3-state Potts model on the checkerboard lattice, with J₁, J₂, J₃, J₄ and J₅

The infinite checkerboard lattice consists of the integer points (x, y) with x + y odd, with metric R² = x² + y². Only symmetries that also keep the grid of points with x and y both even count. Each site has one of 3 colours s, and H = Σ J δ(sᵢ, sⱼ), counting each pair once, with couplings labelled by symmetry class.

class | R² | example | pairs per site
1 | 2 | (1,0) to (0,1) | 2
2 | 4 | (−1,0) to (1,0) | 1
3 | 8 | (−1,0) to (1,2) | 2
4 | 10 | (3,0) to (0,1) | 4
5 | 16 | (−3,0) to (1,0) | 1

Bound the ground-state energy per site, E₀, for (J₁, J₂, J₃, J₄, J₅) = (3, 3, 2, 1, 3), (12, 9, 6, 1, 4) and (−6, 1, 1, 2, 1).

With spatial averages P = ⟨δ(sᵢ, sⱼ)⟩, the energy per site is E = 2J₁P₁ + J₂P₂ + 2J₃P₃ + 4J₄P₄ + J₅P₅. An inequality that holds in every state of a small cluster can be averaged over all the cluster's symmetry images. That makes it a linear constraint on these moments in any configuration, periodic or not. Below, a, b, c, … are the values on a cluster's sites, in order, and brackets give the classes of their pairs. Each step adds a constraint that the last optimum violates, and minimizes E again. The steps were picked from a wider search, with the final certificate known.

For (3, 3, 2, 1, 3), E = 6P₁ + 3P₂ + 4P₃ + 4P₄ + 3P₅. Term by term, E ≥ 0 at the moments (P₁, P₂, P₃, P₄, P₅) = (0, 0, 0, 0, 0).
On the 4-site cluster a (−1,0), b (3,0), c (0,1), d (1,2) [ac, cd in class 1; ad, bd in 3; bc in 4; ab in 5], unit weights give ⟨Σ N²⟩ = 4 + 4P₁ + 4P₃ + 2P₄ + 2P₅ ≥ 4+1+1, or L₁ = −1 + 2P₁ + 2P₃ + P₄ + P₅ ≥ 0. Here N is the total weight of the sites of one colour, and 3 integers with a given sum have the least Σ N² when as equal as possible. It was −1 at the last optimum; now linear programming gives E ≥ 2 at (0, 0, 1/2, 0, 0).
On the 4-site cluster a (−1,0), b (1,0), c (3,0), d (0,1) [ad, bd in 1; ab, bc in 2; cd in 4; ac in 5], unit weights give ⟨Σ N²⟩ = 4 + 4P₁ + 4P₂ + 2P₄ + 2P₅ ≥ 4+1+1, or L₂ = −1 + 2P₁ + 2P₂ + P₄ + P₅ ≥ 0. It was −1; now E ≥ 3 at (0, 0, 0, 0, 1).
On a (−1,0), b (1,0), c (2,1), d (0,3) [bc in 1; ab in 2; cd in 3; ac, ad, bd in 4], unit weights give ⟨Σ N²⟩ = 4 + 2P₁ + 2P₂ + 2P₃ + 6P₄ ≥ 4+1+1, or L₃ = −1 + P₁ + P₂ + P₃ + 3P₄ ≥ 0. It was −1; now E ≥ 16/5 at (2/5, 0, 0, 1/5, 0).
On a (0,−1), b (−1,0), c (3,0), d (1,2) [ab in 1; bd, cd in 3; ac, ad in 4; bc in 5], unit weights give ⟨Σ N²⟩ = 4 + 2P₁ + 4P₃ + 4P₄ + 2P₅ ≥ 4+1+1, or L₄ = −1 + P₁ + 2P₃ + 2P₄ + P₅ ≥ 0. It was −1/5; now E ≥ 13/4 at (1/4, 0, 0, 1/4, 1/4).
On a (0,−1), b (−1,0), c (3,0), d (0,1), e (1,2) [ab, bd, de in 1; ad in 2; be, ce in 3; ac, ae, cd in 4; bc in 5], unit weights give ⟨Σ N²⟩ = 5 + 6P₁ + 2P₂ + 4P₃ + 6P₄ + 2P₅ ≥ 4+4+1, or L₅ = −2 + 3P₁ + P₂ + 2P₃ + 3P₄ + P₅ ≥ 0. It was −1/4; now E ≥ 10/3 at (1/3, 0, 0, 1/3, 0).
The certificate is E − 10/3 = (4/3)L₁ + (2/3)L₂ + (2/3)L₅ + P₂ + (1/3)P₅, in which no term is negative. From above, a search of periodic cells suggests colour 1 at (1,0), (0,1), (2,1), (4,1), (1,2), (1,4); colour 2 at (0,−1), (2,−1), (4,−1), (3,0), (3,2), (3,4); otherwise colour 3, with periods (6,0), (0,6) (18-site 3×3 cell). Per cell 12 of 36, 0 of 18, 0 of 36, 24 of 72 and 0 of 18 pairs are alike, which matches the optimum, so E₀ = 10/3.
Relative to the ordering energy (a uniformly random configuration’s energy minus this one’s), 20/3 − 10/3 = 10/3, the gap went 100%, 40%, 10%, 4.0%, 2.5%, 0, and dropping one constraint reopens it to 10% (L₁), 10% (L₂) or 2.5% (L₅). For general couplings the multipliers are (2J₁ + 3J₃ − 8J₄)/3 on L₁, (4J₁ − 3J₃ − 4J₄)/3 on L₂, (8J₄ − 2J₁)/3 on L₅, J₂ + 2J₃ − 2J₁ on P₂ and (4J₄ + 3J₅ − 4J₁)/3 on P₅. Varying J₄ alone, the proof holds for 3/4 ≤ J₄ ≤ 3/2.

For (12, 9, 6, 1, 4), E = 24P₁ + 9P₂ + 12P₃ + 4P₄ + 4P₅. With L₁ to L₅, E ≥ 4 at (0, 0, 0, 1/2, 1/2).
On the square a (0,−1), b (−1,0), c (1,0), d (0,1) [ab, ac, bd, cd in 1; ad, bc in 2], unit weights give ⟨Σ N²⟩ = 4 + 8P₁ + 4P₂ ≥ 4+1+1, or L₆ = −1 + 4P₁ + 2P₂ ≥ 0. It was −1; now E ≥ 8 at (1/4, 0, 0, 3/8, 1/8).
On a (0,−1), b (−1,0), c (1,0), d (3,0), e (2,1) [ab, ac, ce, de in 1; bc, cd in 2; ae in 3; ad, be in 4; bd in 5], unit weights give ⟨Σ N²⟩ = 5 + 8P₁ + 4P₂ + 2P₃ + 4P₄ + 2P₅ ≥ 4+4+1, or L₇ = −2 + 4P₁ + 2P₂ + P₃ + 2P₄ + P₅ ≥ 0. It was −1/8, but (1/4, 0, 0, 1/2, 0) still reaches 8.
On the sites of L₄, weights −1, 1, 1, 1 give ⟨Σ N²⟩ = 4 − 2P₁ + 4P₃ − 4P₄ + 2P₅ ≥ 1+1, or L₈ = 1 − P₁ + 2P₃ − 2P₄ + P₅ ≥ 0. It was −1/4; now E ≥ 145/18 at (2/9, 1/18, 0, 4/9, 1/9).
On a (1,−2), b (−1,0), c (3,0), d (0,1), e (1,2), with [ab] for δ(a, b), add these lines, whose means follow the arrows:
  [de] − [bd] → 0, in class 1
  2([ab] + [ac]) + [be] + [ce] → 6P₃
  −[cd] − 2[ad] → −3P₄
  [bc] → P₅
Over 3⁵ states the least sum is −1, so L₉ = 1 + 6P₃ − 3P₄ + P₅ ≥ 0. It was −2/9; now E ≥ 81/10 at (1/5, 1/10, 0, 2/5, 1/5).
The certificate is E − 81/10 = 3L₁ + (37/10)L₆ + (4/5)L₇ + (1/5)L₉ + 4P₃. Take colour 1 where 3x + 2y ≡ 0, 1, 6, 9, 12, 15, 18, 23, 24, 27 mod 30; colour 2 for 3, 4, 7, 10, 11, 16, 19, 22, 25, 28; otherwise colour 3 (30-site cell). Per cell 12 of 60, 3 of 30, 0 of 60, 48 of 120 and 6 of 30 pairs are alike, which matches the optimum, so E₀ = 81/10.
Relative to the ordering energy, 53/3 − 81/10 = 287/30, the gap went 43%, 1.0%, 1.0%, 0.46%, 0, and dropping one constraint reopens it to 10% (L₁), 26% (L₆), 1.0% (L₇) or 0.46% (L₉). As P₄ = 2/5 − (1/5)L₆ + (1/5)L₇ − (1/5)L₉ + P₃, any configuration within ε of E₀ has 2/5 − ε ≤ P₄ ≤ 2/5 + (1/4)ε.

For (−6, 1, 1, 2, 1), E = −12P₁ + P₂ + 2P₃ + 8P₄ + P₅. With L₁ to L₉, E ≥ −12 at (1, 0, 0, 0, 0).
On (0,−1), (1,0), (2,1) [ab, bc in 1; ac in 3], weights 1, −1, 1 give ⟨Σ N²⟩ = 3 − 4P₁ + 2P₃ ≥ 1, or L₁₀ = 1 − 2P₁ + P₃ ≥ 0. It was −1; now E ≥ −10 at (1, 0, 1, 0, 0).
On (−2,−1), (1,0), (0,1) [bc in 1; ac in 3; ab in 4], weights 1, 1, −1 give ⟨Σ N²⟩ = 3 − 2P₁ − 2P₃ + 2P₄ ≥ 1, or L₁₁ = 1 − P₁ − P₃ + P₄ ≥ 0. It was −1; now E ≥ −22/3 at (2/3, 0, 1/3, 0, 0).
On (−1,0), (1,0), (0,1) [ac, bc in 1; ab in 2], weights 1, 1, −1 give ⟨Σ N²⟩ = 3 − 4P₁ + 2P₂ ≥ 1, or L₁₂ = 1 − 2P₁ + P₂ ≥ 0. It was −1/3; now E ≥ −7 at (2/3, 1/3, 1/3, 0, 0).
On a (0,−1), b (1,0), c (3,0), d (0,1) [ab, bd in 1; ad, bc in 2; ac, cd in 4], weights 1, −1, 1, 1 give ⟨Σ N²⟩ = 4 − 4P₁ + 4P₄ ≥ 1+1, or L₁₃ = 1 − 2P₁ + 2P₄ ≥ 0. It was −1/3; now E ≥ −41/7 at (4/7, 1/7, 1/7, 1/14, 0).
On a (0,−1), b (−1,0), c (3,0), d (0,1), e (1,2), add:
  −[de] − 2[bd] → −3P₁
  [ad] → P₂
  2[be] + [ce] → 3P₃
  [ac] + [ae] − [cd] → P₄
  2[bc] → 2P₅
Over 3⁵ states the least sum is −1, so L₁₄ = 1 − 3P₁ + P₂ + 3P₃ + P₄ + 2P₅ ≥ 0. It was −1/14; now E ≥ −35/6 at (7/12, 1/6, 1/6, 1/12, 0).
On a (2,−1), b (−1,0), c (1,0), d (0,1), e (2,1), f (1,2), g (3,2), k (0,3), add:
  −3([cd] + [ce] + [df] + [ef]) − 4([ac] + [bd] + [eg] + [fk]) → −28P₁
  [ae] + [bc] + [dk] + [fg] → 4P₂
  [ad] + [bf] + [cg] + [ek] → 4P₃
  5([ab] + [ag] + [bk] + [gk]) + 2([af] + [be] + [ck] + [dg]) → 28P₄
Over 3⁸ states the least sum is −12, so L₁₅ = 3 − 7P₁ + P₂ + P₃ + 7P₄ ≥ 0. It was −1/6; now E ≥ −23/4 at (5/8, 1/4, 1/4, 1/8, 0).
The certificate is E + 23/4 = (3/2)L₁₀ + (1/2)L₁₂ + (9/4)L₁₃ + (1/2)L₁₅ + P₅. Take colour 1 at (1,0), (0,1), (2,1), (1,2); colour 2 at (2,−1), (3,0), (−1,2), (0,3); otherwise colour 3, with periods (4,4), (4,−4) (16-site 2√2×2√2 cell). Per cell 20 of 32, 4 of 16, 8 of 32, 8 of 64 and 0 of 16 pairs are alike, which matches the optimum, so E₀ = −23/4.
Relative to the ordering energy, 23/4, the gap went 109%, 74%, 28%, 22%, 1.9%, 1.4%, 0, and dropping one constraint reopens it to 8.7% (L₁₀), 4.3% (L₁₂), 4.3% (L₁₃) or 1.4% (L₁₅). For general couplings the multipliers are (2J₃ − J₁ − J₂ − 2J₄)/2 on L₁₀, (J₂ − J₁ − 2J₃ − 2J₄)/2 on L₁₂, (−7J₁ − 7J₂ − 14J₃ − 6J₄)/4 on L₁₃, (J₁ + J₂ + 2J₃ + 2J₄)/2 on L₁₅ and J₅ on P₅. Varying J₅ alone, the proof holds for J₅ ≥ 0.

The searches whose results were kept took 1 s.